Comparing four minima of two electrons on charges 3/2, 3/4 and 3/4

Two electrons move in the continuum around fixed charges 3/2, 3/4 and 3/4. In atomic units Ĥ has their kinetic energy and all Coulomb energies, including C/R among the centres. E(R) is the lowest level of the symmetry named:
(a) X(1), X(2) and X(3) lie on a line in that order, with spacing R, with charges (3/2, 3/4, 3/4): ¹Σ⁺ (totally symmetric) of C∞v
(b) X(1), X(2) and X(3) lie on a line in that order, with spacing R, with charges (3/4, 3/2, 3/4): ¹Σg⁺ (totally symmetric) of D∞h
(c) X(1) and X(3) are each a distance R from X(2), at an angle of 90°, with charges (3/4, 3/2, 3/4): ¹A₁ of C2v
(d) X(1), X(2) and X(3) form an equilateral triangle of side R, with charges (3/2, 3/4, 3/4): ¹A₁ of C2v
How do their minima over R compare?

Bounds are rounded outwards (lower ones down, upper ones up). Differences between minima and their percentages come from the printed bounds.

At sizes chosen from an uncertified scan of each curve, correlated Gaussians give upper bounds. Lower bounds come from Bazley's projection of the repulsion, or from Temple's inequality weighted by the inverse kinetic energy, with Bazley's bound on the next level of the same symmetry. Near each minimum:

curve | C | enclosures of E at sizes R
(a) | (9/16)/1 + (9/8)/1 + (9/8)/2 = 2.25 | [−1.6044302, −1.6044121] at 1.58, [−1.6044649, −1.6044472] at 1.6, [−1.6044357, −1.6044176] at 1.613
(b) | 2·(9/8)/1 + (9/16)/2 = 2.53125 | [−1.70448086, −1.70447894] at 1.7075, [−1.70448358, −1.70448200] at 1.71, [−1.70448093, −1.70447955] at 1.719
(c) | 2·(9/8)/1 + (9/16)/1.414 ≈ 2.648 | [−1.70493981, −1.70493538] at 1.667, [−1.70494811, −1.70494347] at 1.68, [−1.70493831, −1.70493310] at 1.685
(d) | (9/16)/1 + 2·(9/8)/1 = 2.8125 | [−1.68229709, −1.68229178] at 1.714, [−1.68230841, −1.68230251] at 1.72, [−1.68229762, −1.68229197] at 1.732

Scaling lengths by R turns R²Ĥ into a kinetic energy plus R times a fixed potential, so R²E is concave and lies above its chords. The chords through those sizes bound the minimum, and chords through further ones, which are not listed, show that E is higher in the rest of the range given. Where that range is open at one end or both, bounds without the electrons' repulsion cover what remains. A minimum over less than all R may be only local.

curve | sizes solved | range | R at the minimum | minimum | above (c)
(a) | 16 | R ≤ 8.5 | 1.58 to 1.613 | [−1.604513, −1.6044472] | [0.10043047, 0.1005227] (±0.046%)
(b) | 18 | R ≤ 12 | 1.7075 to 1.719 | [−1.7044941, −1.70448200] | [0.00044937, 0.00048790] (±4.1%)
(c) | 17 | R ≤ 12 | 1.667 to 1.685 | [−1.7049699, −1.70494347] | —
(d) | 15 | R ≤ 7.5 | 1.714 to 1.732 | [−1.6823237, −1.68230251] | [0.02261977, 0.02266739] (±0.11%)

The minima are ordered (c) < (b) < (d) < (a). At R = 1.68, (c) is at least 0.00044937 below each of the others anywhere in its range. Nothing is proved about other shapes.